Bounds on the charge gap of a C₁₂H₁₂ hydrocarbon with one hexagon in the Hubbard model

The molecule is C₁₂H₁₂, with the SMILES C=CC1=C(C=C)C(=C)C=CC1=C. Its 12 carbons, numbered in that order, have one π orbital each, and the 12 bonds are 1–2–3–4–5–6, 7–8, 9–10–11–12, 3–11, 4–7 and 7–9. The Hamiltonian is H = −t Σ hᵢⱼ + U Σ nᵢ↑nᵢ↓, where hᵢⱼ = Σσ (c†ᵢσ cⱼσ + h.c.) hops along a bond. Here t = 1 and U = 3, so energies are in units of t.

E(N) is the lowest energy of this finite lattice model with N π electrons and any spin. We bound Δ = E(13) + E(11) − 2E(12), the model's ionization energy less its electron affinity.

Bounds are rounded outwards (lower ones down, upper ones up). Differences and percentages come from the printed numbers.

The Hückel levels are ±2.3557, ±1.6180, ±1.4773, ±1.0953, ±0.6180 and ±0.2624, so 12 free electrons close a shell below a gap of 0.5248. Atom by atom, the frontier orbitals are (0.31, 0.08, −0.29, −0.29, 0.08, 0.31, 0.13, 0.51, −0.18, −0.18, 0.13, 0.51) at −0.2624 and (0.31, −0.08, −0.29, 0.29, 0.08, −0.31, 0.13, −0.51, 0.18, −0.18, −0.13, 0.51) at 0.2624. The graph is bipartite, so particle–hole symmetry gives E(13) = E(11) + 3.

energy | N = 11 | N = 12 | N = 13 | second difference
free electrons | −14.5910 | −14.8534 | −14.5910 | 0.5248
least interaction energy | 0 | 0 | 3 | 3
best determinant found (upper bounds) | −7.729 | −6.970 | −4.729 | 1.482
Lanczos vector (upper bounds) | −9.080 | −8.163 | −6.080 | 1.166

The Lanczos vectors have spins 1/2, 0 and 1/2. To prove Δ > 0, lower bounds on E(11) and E(13) must add up to more than 2×(−8.163) = −16.326. For each N we minimize ⟨H⟩ over moments for which ⟨A†B⟩ is a positive semidefinite matrix and ⟨A†(Σnᵢ − N)⟩ = 0, averaging over the symmetry (1↔6, 2↔5, 3↔4, 7↔11, 8↔12, 9↔10), and verify the dual solution in interval arithmetic. For N = 11 and 13 every multiplet has a member with total Sᶻ = ½, so that is fixed too. Rung 0 draws A and B from 1, cᵢσ, nᵢ, nᵢ↑nᵢ↓, cᵢ↑cᵢ↓ and the spins Sᵢ, and each later rung adds a family, all together with adjoints, spin-rotated images and i ↔ j.

rung | added | most moments | seconds | E(11) ≥ | E(12) ≥ | E(13) ≥ | Δ ≥ | Δ ≤
0 | – | 468 | 0.9 | −14.591 | −14.854 | −11.591 | −9.856 | 14.548
1 | nᵢ↓cᵢ↑ on the 12 atoms | 672 | 1.4 | −10.035 | −9.013 | −7.035 | −0.744 | 2.866
2 | Sᶻᵢcⱼ↑ + S⁻ᵢcⱼ↓ on the 12 bonds | 1434 | 7.7 | −9.553 | −8.546 | −6.553 | 0.220 | 1.932
3 | Sᶻᵢcₖ↑ + S⁻ᵢcₖ↓ on the 16 pairs i, k two bonds apart | 3261 | 58 | −9.409 | −8.366 | −6.409 | 0.508 | 1.572
4 | c†ᵢσ cⱼσ′ and cᵢσ cⱼσ′ on the 12 bonds | 4238 | 104 | −9.402 | −8.357 | −6.402 | 0.522 | 1.554

Rung 2 is the first to prove Δ > 0. By the last, 12 electrons are favoured over both 11 and 13 for every chemical potential between −8.163 + 9.402 = 1.239 and −6.402 + 8.163 = 1.761. The last brackets on the three energies are 0.322, 0.194 and 0.322 wide, which makes that on Δ 1.032 wide, or 89% of the trial states' |Δ|.

Rung 2 gives these bounds when it is told less about the sector.

rung 2 with | E(11) ≥ | E(12) ≥ | E(13) ≥ | Δ ≥ | Δ ≤
no condition on Sᶻ | −9.594 | −8.546 | −6.594 | 0.138 | 1.932
only ⟨Σnᵢ⟩ = N | −9.594 | −8.546 | −6.594 | 0.138 | 1.932

These are some of the last rung's uncertified moments, with the symmetry-averaged trial states' in brackets.

moment | N = 11 | N = 12 | N = 13
⟨n₁⟩ | 0.935 (0.939) | 1.000 (1.000) | 1.065 (1.060)
⟨n₂⟩ | 0.938 (0.952) | 1.000 (1.000) | 1.062 (1.048)
⟨n₃⟩ | 0.888 (0.880) | 1.000 (1.000) | 1.112 (1.120)
⟨n₇⟩ | 0.910 (0.908) | 1.000 (1.000) | 1.090 (1.092)
⟨n₈⟩ | 0.903 (0.877) | 1.000 (1.000) | 1.097 (1.123)
⟨n₉⟩ | 0.927 (0.943) | 1.000 (1.000) | 1.073 (1.057)
Σ⟨nᵢ↑nᵢ↓⟩ | 1.115 (1.243) | 1.470 (1.533) | 2.115 (2.243)

For other values of U rung 2 gives:

U | E(11) | E(12) | E(13) | Δ ≥ | trial Δ | Δ ≤
1 | [−12.426, −12.322] | [−12.211, −12.121] | [−11.426, −11.322] | 0.390 | 0.598 | 0.778
2 | [−10.790, −10.501] | [−10.150, −9.908] | [−8.790, −8.501] | 0.236 | 0.814 | 1.298
4 | [−8.613, −7.990] | [−7.300, −6.817] | [−4.613, −3.990] | 0.408 | 1.654 | 2.620
8 | [−6.478, −5.598] | [−4.422, −3.898] | [1.522, 2.402] | 2.840 | 4.600 | 5.648
16 | [−4.945, −4.031] | [−2.369, −2.030] | [11.055, 11.969] | 10.170 | 11.998 | 12.676